The order of the low levels of Li₂⁴⁺ beside a charge −1 (line, R = 0.6 bohr)

Two electrons move in the continuum around fixed point charges: Li(1), X and Li(2) lie on a line in that order, with spacing R, where R = 0.6. In atomic units Ĥ = h₁ + h₂ + 1/r₁₂, with h = −∇²/2 − 3/r_Li(1) + 1/r_X − 3/r_Li(2). Energies omit the Coulomb energy among the centres, −2·3/0.6 + 9/1.2 = −2.5. The point group is D∞h, of whose rotations about the z axis only multiples of 45° are used to sort the states. Levels are numbered 1¹Σg⁺, 2¹Σg⁺, … in each sector. How much of their order can be proved?

Bounds are rounded outwards (lower ones down, upper ones up). Gaps come from the printed numbers.

The states of h below −0.96 are counted by the eigenvalues above 1 of its Birman–Schwinger kernel. Expanding that in 1518 Sturmians, with a bound on the rest, shows that eigenvalue number 15 is at most 0.961, so there are only 14: 4×σg + 2×σu + 2×πu + πg + δg. Gaussian orbitals |i⟩ approximate those, and 2×σg + σu + πg + πu more allow for correlation. Bounds on their residuals prove h ≥ Σ eᵢ|i⟩⟨i| − 0.96(1 − P), where P projects on all 21. These are the main ones used below, with their radius about the centre of |charge|, their mean inverse distance from each kind of centre (which shows where they sit) and their e:

orbital | √⟨r²⟩ | ⟨1/r_Li(1)⟩ | ⟨1/r_X⟩ | e
1σg | 0.800 | 1.86 | 1.61 | −5.809
1σu | 0.895 | 1.95 | 1.35 | −4.911
1πu | 1.48 | 0.80 | 0.86 | −2.346
2σg | 2.03 | 0.68 | 0.66 | −1.984
2σu | 2.3 | 0.63 | 0.55 | −1.654

Without repulsion a configuration has its bare energy, the sum of its e. A state with an electron outside P is only known to lie above −5.809 − 0.96 = −6.769, a ceiling on every bound from these orbitals. Bazley's projection restores part of the repulsion: by Cauchy–Schwarz, 1/r₁₂ is at least the operator that is (Q r₁₂ Q)⁻¹ on a set Q of configurations and 0 elsewhere, so that replacement lowers every level. Here Q holds all 441 products, and the true Ĥ in the same space gives upper bounds (15 s). Each gap is relative to the level's distance below the one-electron ion at −5.808.

level | leading configuration (uncertified) | its bare energy | lower | upper | gap
1¹Σg⁺ | (1σg)² 93% | −5.809 − 5.809 = −11.618 | −10.510 | −10.456 | 1.2%
1³Σu⁺ | 1σg 1σu over 99% | −5.809 − 4.911 = −10.720 | −9.968 | −9.952 | 0.39%
1¹Σu⁺ | 1σg 1σu 97% | −5.809 − 4.911 = −10.720 | −9.171 | −8.992 | 5.6%
2¹Σg⁺ | (1σu)² 90% | −4.911 − 4.911 = −9.822 | −8.605 | −8.463 | 5.3%
1³Πu | 1σg 1πu 97% | −5.809 − 2.346 = −8.155 | −7.489 | −7.469 | 1.2%
1¹Πu | 1σg 1πu 94% | −5.809 − 2.346 = −8.155 | −7.417 | −7.377 | 2.5%
1³Σg⁺ | 1σg 2σg 97% | −5.809 − 1.984 = −7.793 | −7.268 | −7.257 | 0.76%
3¹Σg⁺ | 1σg 2σg 92% | −5.809 − 1.984 = −7.793 | −7.218 | −7.185 | 2.4%
2³Σu⁺ | 1σg 2σu 97% | −5.809 − 1.654 = −7.463 | −6.996 | −6.966 | 2.6%
2¹Σu⁺ | 1σg 2σu 92% | −5.809 − 1.654 = −7.463 | −6.976 | −6.928 | 4.3%

The same calculation puts every other level at −6.862 or above, so exactly 5·1 + 1·2 + 3·3 + 1·6 = 22 states lie lower, counting each level's spin and spatial degeneracy. The proved order is 1¹Σg⁺ < 1³Σu⁺ < 1¹Σu⁺ < 2¹Σg⁺ < 1³Πu < 1¹Πu < 1³Σg⁺ < 3¹Σg⁺ < {2³Σu⁺, 2¹Σu⁺}, with overlapping enclosures in braces.

Separate Temple–Lehmann bounds with correlated Gaussians narrow 1¹Σg⁺ to [−10.46141978, −10.46141034], 1³Σu⁺ to [−9.9536158, −9.9535933] and 1¹Σu⁺ to [−9.0107317, −9.0107118].

Where one configuration makes up at least half of both a triplet and a singlet of the same symmetry, the best of these enclosures test Hund's rule. The means are those of the pure configuration in each spin:

configuration | levels | ⟨r₁₂⟩ | ⟨1/r₁₂⟩ | singlet − triplet | lower level
1σg 1σu | 1³Σu⁺, 1¹Σu⁺ | 1.42, 0.736 | 0.777, 1.86 | [0.9428616, 0.9429040] | triplet
1σg 1πu | 1³Πu, 1¹Πu | 1.63, 1.50 | 0.719, 0.856 | [0.052, 0.112] | triplet
1σg 2σg | 1³Σg⁺, 3¹Σg⁺ | 2.06, 2.03 | 0.563, 0.658 | [0.039, 0.083] | triplet
1σg 2σu | 2³Σu⁺, 2¹Σu⁺ | 2.31, 2.30 | 0.517, 0.585 | [−0.010, 0.068] | undecided